Cutting planes from counting electrons and coupling spins: 6 electrons in 6 orbitals of triplet allylamine

Triplet allylamine (C₃H₇N, SMILES C=CCN, with its heavy atoms numbered from the left). Bond lengths in Å: C3–N 1.46. We keep 6 electrons in 6 localized ROHF/6-31G orbitals of the triplet, and freeze the other 26. Filled in the mean field: 1 = σ(C3–N), 2 = sp(N). Half filled: 3 = p(C1), 4 = p(C2). Empty: 5 = σ*(C3–N), 6 = outer sp(N). Outer orbitals lie beyond the valence shells.

H = Σ h_pq E_pq + ½ Σ (pq|rs)(E_pq E_rs − δ_qr E_ps), where E_pq = a_p†a_q + b_p†b_q, and a and b annihilate up and down electrons. Our bounds are for this finite model, defined by these rounded integrals, with h_pq = h_qp, (pq|rs) = (qp|rs) = (rs|pq) and all others zero. Repulsion integrals under 12 were replaced by their mean field. All energies are in millihartree.
h11 = −2952, h22 = −2502, h33 = −1327, h44 = −1580, h55 = −1933, h66 = −1283, h12 = −129, h13 = 4, h14 = −98, h15 = 240, h16 = −12, h23 = 4, h24 = 43, h25 = 75, h26 = 414, h34 = −4, h35 = 1, h36 = 1, h45 = 135, h46 = −73, h56 = 15
(11|11) = 718, (11|22) = 512, (11|33) = 183, (11|44) = 266, (11|55) = 652, (11|66) = 457, (22|22) = 710, (22|33) = 148, (22|44) = 206, (22|55) = 489, (22|66) = 611, (33|33) = 535, (33|44) = 298, (33|55) = 189, (33|66) = 143, (44|44) = 523, (44|55) = 277, (44|66) = 195, (55|55) = 647, (55|66) = 443, (66|66) = 566
(12|12) = 36, (14|14) = 13, (15|15) = 164, (16|16) = 13, (25|25) = 28, (26|26) = 141, (45|45) = 15, (56|56) = 18
(11|12) = 17, (11|14) = 53, (11|15) = −40, (11|24) = −18, (11|25) = −34, (11|26) = −118, (11|45) = −45, (11|46) = 20, (11|56) = −14, (22|12) = 40, (22|14) = 44, (22|15) = −133, (22|23) = −16, (22|24) = −46, (22|25) = −21, (22|26) = −173, (22|45) = −44, (22|46) = 21, (33|14) = −13, (33|15) = 17, (33|23) = 12, (33|24) = 13, (33|45) = 18, (44|12) = −13, (44|14) = −30, (44|15) = 23, (44|24) = 27, (44|26) = −17, (44|45) = 42, (44|56) = −13, (55|12) = 13, (55|14) = 41, (55|24) = −17, (55|25) = −28, (55|26) = −120, (55|45) = −38, (55|46) = 18, (55|56) = −17, (66|12) = 27, (66|14) = 39, (66|15) = −115, (66|23) = −13, (66|24) = −40, (66|26) = −136, (66|45) = −39, (66|46) = 18
(12|15) = −13, (12|16) = −12, (12|25) = −26, (12|26) = −12, (12|56) = 18, (14|15) = −24, (14|26) = −18, (15|24) = 16, (15|26) = 71, (15|45) = 22, (16|25) = 13, (16|56) = −12, (24|26) = 15, (25|56) = −15, (26|45) = 18, (26|46) = −17

How far can a lower bound on the energy E of the lowest triplet be raised by linear inequalities that can be derived by hand, with no new matrix conditions? The variational 2-RDM (two-electron reduced density matrix) lower bound, or bootstrap, is a semidefinite program. Its unknowns are the one- and two-body moments (expectation values), and it minimizes ⟨H⟩ under conditions that the true state meets. The moments that it finds, the minimizer, need not be those of any state. They can be taken real, and averaged over spin rotations. For an open shell, averaging over rotations makes the program smaller but the bound weaker. We start with the sum rules ⟨N⟩ = 6, ⟨E_pq N⟩ = 6⟨E_pq⟩ and ⟨S²⟩ = 2, and with ⟨O†O⟩ ≥ 0 for every O that removes two electrons (the P condition), adds two (Q) or moves one (G). At each step we try several further conditions, and keep the cheapest that gains at least nine tenths as much as the best.

For orbital 1, say, n1 = E11, m1 = 2 − n1, q1 = n1 − 1, S1 is its spin, and z1, s1 and d1 project on zero, single and double occupation. A configuration lists the number of electrons in each orbital. The upper bound comes from a trial state, here the lowest triplet eigenvector, at −8551.848. Its main configurations, with their weights rounded down, are 221100 98.4%, 021120 0.66%, 201102 0.40%, 111111 0.26%, 021210 0.02%, 201120 0.02%. Numbers are computed in floating point unless they are called proved. Proved bounds are rounded outwards. Unproved energies and gains can be off by 1 in their last digit, as we round them so that they add up. Working uses the printed numbers, an expectation value given without working uses the unrounded moments, and a 0 may be a small number rounded.

Step 1. P, Q and G give −8553.710, which leaves a gap of 1.862. We show a few of the moments, rounded, in units of 10⁻⁴. We mostly pick ones that differ a lot from the trial state's, or that a test below depends on.
moment | meaning | trial state | minimizer
z1 | σ(C3–N) empty | 70 | 79
S1·S3 | spin correlation of σ(C3–N) and p(C1) | 1 | 43
S2·S4 | spin correlation of sp(N) and p(C2) | 0 | −55
S3·S5 | spin correlation of p(C1) and σ*(C3–N) | 1 | 41
S4·S5 | spin correlation of p(C2) and σ*(C3–N) | 0 | −53
E51² | a pair from σ(C3–N) to σ*(C3–N) | −1634 | −1717
E62² | a pair from sp(N) to outer sp(N) | −1281 | −1366
Against the trial state, the minimizer changes the terms of H that move no electrons by +3.40. Among the others, it saves most on moving a pair from σ(C3–N) to σ*(C3–N) (−1.36), then a pair from sp(N) to outer sp(N) (−1.20), then an electron from p(C2) to σ*(C3–N) (−0.58).

To find the numbered tests, we scan thousands of simple inequalities at the minimizer, and pick a few that it breaks, favouring short ones with a large estimated gain. For contrast, we sometimes add one that it meets.

(1) An odd number of electrons in p(C1) leaves a net spin. With Y = q3 and T = 2 S1 − S3 + 2 S5, Y + 2Tz is odd, so its square is at least 1, and averaging over rotations gives 3Y² + 4T² ≥ 3.
⟨Y²⟩ = ⟨1 − s3⟩ = 10000 − 9999 = 1
⟨T²⟩ = ⟨3 s1 + ¾ s3 + 3 s5 − 4 S1·S3 + 8 S1·S5 − 4 S3·S5⟩ = 3(31) + ¾(9999) + 3(23) − 4(43) + 8(−18) − 4(41) ≈ 7181
⟨3Y² + 4T² − 3⟩ = 3(1) + 4(7181) − 30000 = −1273, which is impossible. The trial state gives 154.

(2) While p(C1) holds one electron, the other orbitals have spin ½ or 3/2, to make 1 in all. Then S3·S = ½(S² + S3² − (S − S3)²) is 1 or −½. So S3·S ≤ s3.
⟨S3·S⟩ = ⟨¾ s3 + S1·S3 + S2·S3 + S3·S4 + S3·S5 + S3·S6⟩ = ¾(9999) + 43 + 24 + 2498 + 41 + 30 ≈ 10135
⟨s3 − S3·S⟩ = 9999 − 10135 = −136, which is impossible. The trial state gives 0.

(3) The spin of p(C1) can couple to σ(C3–N) only while that holds one electron, and S1·S3 is −¾ in a singlet and ¼ in a triplet. So S1·S3 ≤ ¼ s1.
⟨¼ s1 − S1·S3⟩ = ¼(31) − 43 ≈ −35, which is impossible. The trial state gives 7.4. Mixing in 35/42.4 ≈ 83% of the trial state would repair it, so alone it can close at most that much of the gap.

A condition's cost is its number of Lagrange multipliers: one for an equation or inequality, and r(r + 1)/2 for each spin block with r rows, which makes 2034 for P, Q and G. Its gain is the rise in the bound when we add it and solve again.
condition | cost | gain
(1) alone | 1 | 0.102
(2) alone | 1 | 0.220
(3) alone | 1 | 0.031
(1), (2) and (3) | 3 | 0.225
(2) for every choice of orbitals | 6 | 0.221
(3) for every choice of orbitals | 30 | 0.174
(1) for every choice of orbitals | 60 | 0.208
We keep (2) alone, and the gap falls to 1.642.

Step 2. The unit is now 10⁻⁵.
moment | meaning | trial state | minimizer
m2q3 | holes in sp(N) times excess electrons in p(C1) | 0 | −68
S2·S3 | spin correlation of sp(N) and p(C1) | 8 | −318
S3·S5 | spin correlation of p(C1) and σ*(C3–N) | 12 | 301
S4·S6 | spin correlation of p(C2) and outer sp(N) | −2 | 188
E51² | a pair from σ(C3–N) to σ*(C3–N) | −16339 | −17177

(4) An orbital that is empty or doubly occupied acts as a spin ½ (Anderson's pseudospin), which adding a pair flips. W = ¼[(n2 − 1)(n3 − 1) − (E23² + E32²)] is a product of the pseudospins of sp(N) and p(C1). It is ¼ or −¾ if neither is singly occupied, and otherwise 0. So W ≤ ¼(1 − s3).
⟨¼(1 − s3) − W⟩ = ⟨¼ − ¼ q3 − ¼ s3 + ¼ m2q3 + ½ E32²⟩ = 25000 − ¼(3) − ¼(99985) + ¼(−68) + ½(−6) = −17, which is impossible. The trial state gives 0.2.

(5) W = S2·S6 − S4·S6 vanishes unless outer sp(N) has an unpaired electron. If only orbital 2 has one too, W ≥ −¾, and if only 4 has, W ≥ −¼. If both have, W is 0 in the quartet and ±½√3 in the doublets. So, rounding down, W ≥ −⅞ s6.
⟨⅞ s6 + S2·S6 − S4·S6⟩ = ⅞(302) + (−199) − 188 ≈ −123, which is impossible. The trial state gives 73. So alone it can close at most 123/196 ≈ 63% of the gap.

(6) The spin of sp(N) can't pair fully with p(C1), p(C2) and outer sp(N) at once. They have spin j ≤ 3/2, and its product with a spin ½ is at least −(j + 1)/2. So S2·(S3 + S4 + S6) ≥ −(5/4) s2.
⟨(5/4) s2 + S2·S3 + S2·S4 + S2·S6⟩ = (5/4)(272) + (−318) + (−228) + (−199) = −405, which is impossible. The trial state gives 226. So alone it can close at most 405/631 ≈ 64% of the gap.

(7) Let T = S2 + S3 + S6, the spin of sp(N), p(C1) and outer sp(N), and X = s3 − s2 − s6. If just 3 is singly occupied, X = 1 and a spin is left over, so T² ≥ ¾. Otherwise X ≤ 0. So T² ≥ ¾X.
⟨T² − ¾X⟩ = ⟨(3/2) s2 + (3/2) s6 + 2 S2·S3 + 2 S2·S6 + 2 S3·S6⟩ = (3/2)(272) + (3/2)(302) + 2(−318) + 2(−199) + 2(185) = 197, so it holds. The trial state gives 584.

A triangle inequality says that the probabilities of an occupation pattern on three spin orbitals and of its opposite have a nonnegative sum.
condition | cost | gain
(4) alone | 1 | 0.003
(5) alone | 1 | 0.009
(6) alone | 1 | 0.007
(4), (5) and (6) | 3 | 0.017
(4) for every choice of orbitals | 30 | 0.003
(3) for every choice of orbitals | 30 | 0.016
(7) for every choice of orbitals | 60 | 0.000
(1) for every choice of orbitals | 60 | 0.006
(5) for every choice of orbitals | 120 | 0.023
all triangle inequalities | 440 | 0.034
The last addition has cut the gain of (3) for every choice of orbitals from 0.174 to 0.016. We keep all triangle inequalities, and the gap falls to 1.608.

Step 3. The unit is now 10⁻⁴.
moment | meaning | trial state | minimizer
d6 | outer sp(N) doubly occupied | 42 | 49
z2 | sp(N) empty | 45 | 53
S2·S4 | spin correlation of sp(N) and p(C2) | 0 | −20
S3·S6 | spin correlation of p(C1) and outer sp(N) | 0 | 23
E51² | a pair from σ(C3–N) to σ*(C3–N) | −1634 | −1709

(8) W = 2 S2·S6 + S2·S4 vanishes unless sp(N) has an unpaired electron. If only orbital 6 has one too, W ≥ −3/2, and if only 4 has, W ≥ −¾. If both have, W is ¾ in the quartet and −¾ ± ½√3 in the doublets. So, rounding down, W ≥ −(13/8) s2.
⟨(13/8) s2 + 2 S2·S6 + S2·S4⟩ = (13/8)(28) + 2(−20) + (−20) = −14.5, which is impossible. The trial state gives 14.5. So alone it can close at most 14.5/29 ≈ 50% of the gap.

(9) The spin of p(C1) can couple to outer sp(N) only while that holds one electron. So S3·S6 ≤ ¼ s6.
⟨¼ s6 − S3·S6⟩ = ¼(30) − 23 = −15.5, which is impossible. The trial state gives 7.4. So alone it can close at most 15.5/22.9 ≈ 68% of the gap.

condition | cost | gain
(8) alone | 1 | 0.012
(9) alone | 1 | 0.004
(4), (5) and (6) | 3 | 0.015
(9) for every choice of orbitals | 30 | 0.016
(8) for every choice of orbitals | 120 | 0.020
(5) for every choice of orbitals | 120 | 0.023
We keep (5) for every choice of orbitals, and the gap falls to 1.585.

One more scan finds no promising inequality that differs much from the earlier tests, so we stop.

Erdahl's T1 condition is ⟨O†O + OO†⟩ ≥ 0 for any sum O of products of three annihilators. The three-body terms cancel. T2 is like T1, but for products of a creator followed by two annihilators. T2′ extends T2 by letting each of its two squares add its own single annihilators, on any of the same orbitals, to O.
These three additions cost 561, and close 15% of the gap. Leaving out each addition in turn would lose 0.013, 0.034 and 0.023. For comparison, P, Q and G would leave 0.332 with all of T1 at a cost of 2695, or 0.052 with all of T2′ at a cost of 30201. On top of all of T2′, our inequalities would add next to nothing.

For the member of the multiplet with Sz = S, which S₊ annihilates, instead of the average over rotations, P, Q and G alone would cost 5772 and leave an energy gap of 0.802.

For the conditions that we kept, the Lagrange multipliers write H as a constant plus terms with nonnegative expectation values (a sum-of-squares certificate, too long to print). Rounding them and the trial state, checking in exact arithmetic and rounding the result outwards proves −8553.433 ≤ E ≤ −8551.847.
Evaluating the certificate in the trial state shows where the remaining gap is, rounded so as to add up: 0.247 in P, 0.112 in Q, 1.101 in G, 0.091 in all triangle inequalities and 0.034 in (5) for every choice of orbitals. The other condition has under 0.001.